Delsarte–Yudin bounds for 32 particles on the sphere S² with the Hertzian repulsion max(0, 1 − r/1.1)^(5/2)

N = 32 classical particles lie on the unit sphere in ℝ³, and r is the chord between two. The energy E sums max(0, 1 − r/1.1)^(5/2) over all 496 pairs, and E₀ is its minimum. Particles may coincide.

Bounds are rounded outwards (lower ones down, upper ones up). Gaps and the slack on the trial come from the printed bounds, and shares of the slack are rounded so that they add up.

Write max(0, 1 − r/1.1)^(5/2) as f(t), with t = x·y = 1 − r²/2. The zonal polynomials of S² are P₁ = t, P₂ = (3t² − 1)/2, P₃ = (5t³ − 3t)/2, P₄ = (35t⁴ − 30t² + 3)/8, P₅ = (63t⁵ − 70t³ + 15t)/8, … By the addition theorem, each structure factor S_k = 1 + (1/16) Σ_pairs P_k(t) is a sum of squares. For h = Σ c_k P_k,
E = 512 c₀ − 16 h(1) + Σ_pairs (f − h) + 16 Σ_(k≥1) c_k S_k,
so E₀ ≥ 512 c₀ − 16 h(1) if h ≤ f and c₁, c₂, … ≥ 0. Numerically f = 0.0384 + 0.104 P₁ + 0.139 P₂ + 0.141 P₃ + 0.117 P₄ + 0.0844 P₅ + 0.0560 P₆ + 0.0381 P₇ + 0.0294 P₈ + … No coefficient with 1 ≤ k ≤ 20 is below −10⁻⁵.

Linear programs find h, and interval arithmetic proves h ≤ f. The dual optimum (uncertified) gives a particle w partners at each contact point t, and its first negative S_k shows the least degree worth trying next. Up to degree 2 nothing beats h = 0 noticeably.
degree | t (w) with w ≥ 0.01 | f(t) | lower bound | next S_k ≤ −0.002 (k ≤ 30) | seconds
3 | −0.593 (15.4), 0.522 (15.6) | 0, 0.004 | 1.02 | S₄ = −10 | 0.08
4 | −1 (3.4), −0.319 (15.7), 0.627 (11.9) | 0, 0, 0.021 | 4.04 | S₅ = −10 | 0.1
5 | −0.786 (8.5), −0.047 (13.6), 0.702 (9) | 0, 0, 0.049 | 6.98 | S₆ = −7.3 | 0.2
7 | −0.887 (4.6), −0.458 (8.6), 0.102 (8.5), 0.505 (4.6), 0.795 (4.8) | 0, 0, 0, 0.003, 0.113 | 8.826 | S₈ = −1.1 | 0.1
9 | −0.894 (4.3), −0.487 (8.3), 0.065 (8.7), 0.508 (5.3), 0.802 (4.5) | 0, 0, 0, 0.003, 0.12 | 8.831 | S₁₀ = −2.6 | 0.1
12 | −0.921 (2.9), −0.745 (2.8), −0.428 (7.5), 0.087 (8.1), 0.498 (5), 0.798 (4.7) | 0, 0, 0, 0, 0.002, 0.116 | 8.840 | S₁₄ = −2.7 | 0.1
30 | −0.989 (0.47), …, 0.478 (2.3), 0.572 (2.1), 0.698 (0.22), 0.802 (4.4) | 0, …, 0.001, 0.01, 0.047, 0.12 | 8.8796 | – | 0.3

The best of 300 descents has, numerically, the point group D3, 6 kinds of site (6 + 6 + 6 + 6 + 6 + 2) and the Delaunay coordinations 5 (×12), 6 (×20), with t from −1 to 0.833. Its S_k start 0, 1.0×10⁻⁵, 2.2×10⁻⁵, 0.00039, 1.7×10⁻⁶, 0.0025, 0.015, 0.12. Its verified energy gives 8.8796 ≤ E₀ ≤ 8.9473. Relative to the upper bound, the gap is 89% at degree 3, 55% at 4, 22% at 5, 1.4% at 7, 1.3% at 9, 1.2% at 12 and 0.76% at 30.

A short certificate is exactly
h = 0.033167 + 0.08884 P₁ + 0.11624 P₂ + 0.11164 P₃ + 0.08385 P₄ + 0.04935 P₅ + 0.02115 P₆ + 0.00557 P₇,
with h ≤ f proved on 33 subintervals. It has h(1) = 0.509807 against f(1) = 1, so E₀ ≥ 8.824. Its slack on the trial is 0.123. From unrounded values, the S_k supply 2.3% of that. The table shares out the rest, assigning the trial's pairs to the nearest local minimum of f − h.
t | P₁, P₂, P₃, P₄, P₅, P₆, P₇ | f | h | pairs | share of slack
−0.887 | −0.887, 0.68, −0.414, 0.133, 0.119, −0.305, 0.4 | 0 | −0.000006 | 88 | 14.6%
−0.458 | −0.458, −0.185, 0.447, −0.219, −0.177, 0.331, −0.13 | 0 | −0.000005 | 138 | 13.5%
0.102 | 0.102, −0.484, −0.15, 0.336, 0.182, −0.246, −0.203 | 0 | −0.000005 | 123 | 26.0%
0.505 | 0.505, −0.117, −0.436, −0.297, 0.079, 0.32, 0.233 | 0.002816 | 0.002816 | 57 | 18.8%
0.795 | 0.795, 0.448, 0.064, −0.247, −0.405, −0.384, −0.22 | 0.112895 | 0.112890 | 90 | 24.8%

The same h gives E₀ ≥ 0.0165835N² − 0.2549035N for every N.
N | lower | upper
30 | 7.2780 | 7.3583
31 | 8.034 | 8.145
32 | 8.824 | 8.9473
33 | 9.647 | 9.793
34 | 10.503 | 10.660